Two strictly correlated electrons in a triple dot

In the continuous plane, the density ρ is a sum of normalized Gaussians ∝ exp(−a|r − R|²) with centres R on the z axis: weight 0.25 with a = 1 at z = 0, weight 1.5 with a = 1 at z = 4 and weight 0.25 with a = 4 at z = 6. At distance d the two electrons repel with 1/d. V is the least mean repulsion of any plan, a joint distribution of their positions with density ρ.

Bounds on V are rounded outwards (lower ones down, upper ones up). Percentages come from the printed numbers.

Let s be the distance from the z axis. Each electron has ⟨z⟩ = 3.75, a variance of 2.89 in z, and ⟨s²⟩ = 0.453. The mean d² is at most about 4(2.89 + 0.453), which would need a fixed centre of mass. As 1/d is falling and convex in d², V ≥ 0.273, which misses by 29% of V (in percentages, the best upper bound below stands for V). Independent electrons would repel by 0.923 (uncertified).

Putting them on opposite sides of the axis keeps ρ and maximizes d² = (z − z′)² + (s + s′)², which leaves a transport problem in the half-plane of (z, s). On a mesh, a plan that pairs cells gives an upper bound. A bilinear Kantorovich potential with u(r) + u(r′) ≤ 1/d everywhere gives V ≥ ∫ρu. Both allow for the curvature of 1/d, at most 2/d³, inside the cells, and for the density beyond the mesh.
cells | V ≥ | V ≤ | gap/V | time
18×6 | 0.345 | 0.394 | 13% | 0.2 s
30×10 | 0.3763 | 0.3885 | 3.2% | 0.5 s
48×16 | 0.3833 | 0.3868 | 0.91% | 3 s
72×24 | 0.38494 | 0.38627 | 0.34% | 15 s
108×36 | 0.38548 | 0.38604 | 0.15% | 160 s

Moving the dots, with their shapes fixed (72×24 cells):
centres | V ≥ | V ≤
0, 1, 1.5 | 0.5566 | 0.5588
0, 2, 3 | 0.4811 | 0.4829
0, 6, 9 | 0.3372 | 0.3386

The rest is uncertified, from the finest mesh. For an electron at a given z, the table has the density per unit length, the mean number to its left, its partner's mean position and distance, u on and off the axis, and half the Hartree potential on the axis, which an independent partner would give. Only the potentials' slopes are comparable.
z | per length | number to the left | partner's z | distance | u, s = 0 | u, s = 0.5 | ½v_H
−0.5 | 0.11 | 0.06 | 4.1 | 4.7 | −0.149 | −0.150 | 0.38
0 | 0.14 | 0.13 | 4.2 | 4.3 | −0.124 | −0.126 | 0.43
0.5 | 0.11 | 0.19 | 4.4 | 4.0 | −0.094 | −0.097 | 0.44
1 | 0.05 | 0.23 | 4.5 | 3.6 | −0.060 | −0.064 | 0.43
1.5 | 0.02 | 0.25 | 4.6 | 3.2 | −0.016 | −0.022 | 0.44
2 | 0.02 | 0.25 | 4.6 | 2.8 | 0.042 | 0.033 | 0.51
2.5 | 0.09 | 0.28 | 4.7 | 2.4 | 0.124 | 0.109 | 0.67
3 | 0.31 | 0.37 | 4.9 | 2.2 | 0.226 | 0.204 | 0.94
3.5 | 0.66 | 0.61 | 5.3 | 2.3 | 0.314 | 0.296 | 1.26
4 | 0.85 | 1.00 | 1.9 | 3.5 | 0.370 | 0.359 | 1.42
4.5 | 0.66 | 1.39 | 2.3 | 2.8 | 0.344 | 0.327 | 1.29
5 | 0.32 | 1.63 | 3.2 | 2.2 | 0.270 | 0.241 | 1.02
5.5 | 0.19 | 1.74 | 3.3 | 2.3 | 0.171 | 0.150 | 0.89
6 | 0.30 | 1.87 | 3.6 | 2.5 | 0.086 | 0.070 | 0.87

The plan has a correlation coefficient of −0.25 along the axis and −0.78 across it. Its mean d² is 8.83, against the limit of 13.4, and d has mean 2.82 and spread 0.94. With 1.63 electrons below z = 5, both lie on one side of it with probability 0.63; the least possible is 0.63, and independence gives 0.70.